A two-dimensional acceptor with heavy–light hole mixing

In effective atomic units H = ½p² + 0.3[(p_x² − p_y²)σ_x + 2p_xp_yσ_y] − ½σ_z − 1/r, with Pauli matrices σ for the two hole subbands. Enclose E, the lowest level with F_z = L_z + σ_z = −1, in the 2D continuum.

Bounds are rounded outwards (lower ones down, upper ones up), and each ε up to which W ≥ 0 is proved is rounded down. Gaps and percentages come from the printed numbers.

The bands' inverse masses are 0.4 and 1.6. At p = 0 the states σ_z = 1, −1 have energies −0.5 and 0.5, so the lowest edge is E₀ = −0.5. The kinetic energy is ½p·Gp for a 4×4 matrix G, whose symmetric choice has eigenvalues −0.2, 1 (×2) and 2.2. The momenta commute, so 0.6iε_abσ_z can be added to G_ab for free, which makes them 0.4 (×3) and 2.8.

The kinetic energy is at least 0.2p², and the sector's lowest Coulomb level has n = 1/2, so E ≥ −1/(2·0.4·0.5²) − 0.5 ≥ −5.500. From above, the trial function e^(−λr) with n, m, spin = 1/2, 0, ↓ has ⟨H⟩ = 0.5λ² − 2λ + 0.5, and λ = 2 gives E ≤ −1.5.

To prove E ≥ ε, show that H − ε has no negative eigenvalue. For a share t of the kinetic energy, write H − ε = [t(p² + λ²)/2 − 1/r] + W. The bracket is diagonal in the Sturmians, which are Coulomb functions with the common exponent λ and ⟨1/r⟩ = 1. Its entries are tλn − 1, with n = radial nodes + |m| + ½, so only the first few are negative. W is a sum of squares ‖Xψ‖². Projecting each Xψ on a few Sturmians can only lower it, and leaves a finite matrix (Bazley–Fox).

Take t = 0.39, λ = 4 and ε = −3.621, so that W = ½p·(G − 0.39)p + diag(0.001, 1.001). Drop the last term, which is positive. Let c₁ to c₁₀ be ψ's coefficients on (n, m, spin) = (1/2, 0, ↓), (3/2, 0, ↓), (5/2, 0, ↓), (5/2, −2, ↑), (7/2, 0, ↓), (7/2, −2, ↑), (9/2, 0, ↓), (9/2, −2, ↑), (11/2, 0, ↓), (11/2, −2, ↑). The bracket is nonnegative on all others, and on these it gives
  −0.22c₁² + 1.34c₂² + 2.9c₃² + 2.9c₄² + 4.46c₅² + 4.46c₆² + 6.02c₇² + 6.02c₈² + 7.58c₉² + 7.58c₁₀².
Projected on n ≤ 9/2, the term in p·(G − t)p adds
  0.5693(c₁ + (6/7)c₂ − (5/14)c₃ − 2.151c₄ − (1/2)c₅ − (15√30/61)c₆ − (9/14)c₇ − 0.9998c₈ − (5/14)c₉ − 0.5091c₁₀)²
  + 1.046(c₂ + (3/4)c₃ + (15√6/122)c₄ − (7/12)c₅ − 1.571c₆ − (3/4)c₇ − 1.166c₈ − (5/12)c₉ − 0.5939c₁₀)²
  + 1.373(c₃ + (10√6/61)c₄ + (5/9)c₅ + 0.2993c₆ − c₇ − (30√10/61)c₈ − (5/9)c₉ − 0.7919c₁₀)²
  + 0.09829(c₄ + 0.4228c₆ − 0.06333c₈ − 0.03225c₁₀)²
  + 1.356(c₅ + (6√30/61)c₆ − c₉ − (6√210/61)c₁₀)²
  + 0.1125(c₆ + 0.4609c₈ − 0.07626c₁₀)²
  + 0.1108(c₈ + (√21/7)c₁₀)²
  + 0.05934(c₁₀)².
The sum has the diagonal 0.349, 2.80, 4.93, 5.95, 6.74, 8.72, 8.22, 11.5, 9.61, 11.8. Eliminating c₁₀ down to c₁ gives the pivots 11.8, 8.90, 10.6, 7.10, 8.23, 5.68, 5.70, 3.78, 1.95, 0.027. With no negative pivots, E ≥ −3.621.

Now every square is projected on n ≤ N + 1. The upper bound is Rayleigh–Ritz's on n ≤ N, with its own λ, and both are checked in interval arithmetic.
N | functions | λ | t | lower | upper | gap/binding | seconds, given λ
1/2 | 1 | 3.5 | 0.398 | −2.94 | −1.5 | 0.72 | 0.03
3/2 | 2 | 3.5 | 0.37 | −2.87 | −1.5 | 0.68 | 0.02
5/2 | 4 | 3 | 0.39 | −2.73 | −2.39 | 0.17 | 0.03
9/2 | 8 | 3 | 0.39 | −2.609 | −2.481 | 0.064 | 0.03
13/2 | 12 | 3 | 0.39 | −2.567 | −2.499 | 0.034 | 0.03
19/2 | 18 | 3 | 0.39 | −2.541 | −2.5048 | 0.018 | 0.03
27/2 | 26 | 3 | 0.39 | −2.527 | −2.5084 | 0.0093 | 0.03
39/2 | 38 | 3 | 0.39 | −2.5188 | −2.5096 | 0.0046 | 0.03
55/2 | 54 | 3 | 0.39 | −2.5147 | −2.50994 | 0.0024 | 0.04
79/2 | 78 | 3 | 0.39 | −2.5125 | −2.51005 | 0.0012 | 0.05
111/2 | 110 | 3 | 0.39 | −2.5114 | −2.51008 | 6.6e-4 | 0.07
159/2 | 158 | 3 | 0.39 | −2.51070 | −2.51009 | 3.0e-4 | 0.1
The binding energy obeys 2.01009 ≤ E₀ − E ≤ 2.01070, and relative gaps use its lower end. The earlier lower bounds fall short of the best upper one by 149% (heaviest mass) and 55% (the worked projection).

At N = 159/2 and λ = 3, a small t leaves more Sturmians with tλn < 1, and a large t makes W ≥ 0 fail sooner:
t | 1/(tλ) | W ≥ 0 is proved up to ε = | lower
0.04 | 8.33 | −0.680 | −2.528
0.1 | 3.33 | −0.950 | −2.5158
0.2 | 1.67 | −1.400 | −2.5124
0.39 | 0.855 | −2.255 | −2.51070

The best Ritz function's moments (uncertified), with the first trial's in brackets, are ⟨1/r⟩ ≈ 5.73 (4.00), ⟨r⟩ ≈ 0.385 (0.500), ⟨p²⟩ ≈ 11.7 (4.00) and ⟨σ_z⟩ ≈ −0.708 (−1.00). The weights of abs(m) = 0 and 2 are 0.8540 and 0.1460.

Other levels, bounded the same way:
sector | level | lower | upper | level − E ≥ | ≤
F_z = 1 | 1 | −3.2884 | −3.2878 | −0.7784 | −0.7771
F_z = 0 | 1 | −0.7988 | −0.7987 | 1.7112 | 1.7120
F_z = 2 | 1 | −0.7627 | −0.7626 | 1.7473 | 1.7481

Varying the coefficient of −σ_z:
coefficient of −σ_z | E₀ | binding at least | at most
0 | 0 | 2.8839 | 2.8844
0.25 | −0.25 | 2.4424 | 2.4431
0.5 | −0.5 | 2.0100 | 2.0107
1 | −1 | 1.1840 | 1.1851
2 | −2 | 0.0858 | 0.0862